The mixture A₂B₂ in a one-dimensional trap, with contact forces

Two bosons A of mass 1 and two bosons B of mass 6 move in ℝ, each with p²/2m + ½mx² (ħ = ω = 1). A pair at distance r has V = 0.5δ(r) for AA, V = 2δ(r) for AB and V = 0.5δ(r) for BB. E is the ground-state energy.

Bounds, including those on the pairs' levels, are rounded outwards (lower ones down, upper ones up). The gap and its percentage come from the printed numbers.

The total mass is 2 + 12 = 14. Post's identity makes H − 1/2 a sum of pair terms ½wp² + ½kr² + V, with k = mm′/14 and w = (m + m′)²/(14mm′). For gδ(r) the lowest level is η√(wk), where 2Γ(¾ − η/2)/Γ(¼ − η/2) = −γ and γ = g/(w³k)^¼.
pair | number | k | w | √(wk) | γ | η | level ≥
AA | 1 | 1/14 | 2/7 | 0.14286 | 2.4749 | 1.14074 | 0.1629
AB | 4 | 3/7 | 7/12 | 0.5000 | 3.703 | 1.2369 | 0.6184
BB | 1 | 18/7 | 2/7 | 0.8571 | 1.0104 | 0.8955 | 0.7675
So E ≥ 0.5 + 0.1629 + 4 × 0.6184 + 0.7675 = 3.9040.

The internal kinetic energy of A₂ and B₂ can be reshared, since any normalized mix of pᵢ − P/N, pⱼ − P′/N′ and two species' relative momentum is conjugate to r, with P and P′ their total momenta. A share s from N bosons of total mass M gives like pairs w = 4s/M, and n unlike pairs √w = Σ√(s(N − 1)²/Mn) + √((M + M′)²/14MM′n). A gives 0.12 (was 1/7) to AA and 0.88 (was 6/7) to AB; B gives 0.32 (was 1/7) to AB and 0.68 (was 6/7) to BB (20 ms to optimize).
pair | w, rounded down | √(wk) | γ | η | level ≥
AA | 0.12 × 2 ≥ 0.24000 | 0.1309 | 2.8206 | 1.1738 | 0.1536
AB | [√(0.88 × 1/8) + √(0.32 × 1/48) + √(7/48)]² ≥ 0.63233 | 0.520575 | 3.48591 | 1.223638 | 0.6369
BB | 0.68 × 1/3 ≥ 0.22666 | 0.7634 | 1.202 | 0.9423 | 0.7193
Now E ≥ 0.5 + 0.1536 + 4 × 0.6369 + 0.7193 = 3.9205.

From above take exp(−½Σar²), with a = 0.049 for AA, 0.14 for AB and 1.7 for BB. A pair has ⟨r²⟩ = (1/2)R and ⟨δ⟩ = 1/√(πR), where R is its resistance in a network of conductances a. Modes within A have stiffness 2 × 0.049 + 2 × 0.14 = 0.378 and within B have stiffness 2 × 0.14 + 2 × 1.7 = 3.68. Energies are rounded up.
pair | R | (1/4)a(1/m + 1/m′) | (1/4)kR | ⟨V⟩ | all such pairs
AA | 2/0.378 ≈ 5.291 | 0.0245 | 0.0945 | 0.1227 | 0.2417
AB | (1/2)/0.378 + (1/2)/3.68 + 1/0.5600 ≈ 3.2443 | 0.0409 | 0.3477 | 0.6265 | 4.0604
BB | 2/3.68 ≈ 0.5435 | 0.1417 | 0.3494 | 0.3827 | 0.8738
With the centre of mass, E ≤ 5.6759.

So 3.9205 ≤ E ≤ 5.6759. The gap 1.7554 is 58% of the trial state's Σ|⟨V⟩| = 3.01, and resharing gained little. Gaussians of the unrounded widths overshoot the reshared levels by totals of 0.0749 for AA, 1.5441 for AB and 0.1171 for BB, leaving 0.0193 for the trial state's extra kinetic energy and rounding.

Changing only AB gives:
V for AB | A's share to AB | Post | reshared | upper
−2δ(r) | 0.996 | −12.248 | −9.550 | −4.416
δ(r) | 0.83 | 3.555 | 3.558 | 4.322
4δ(r) | 0.91 | 4.144 | 4.186 | 7.914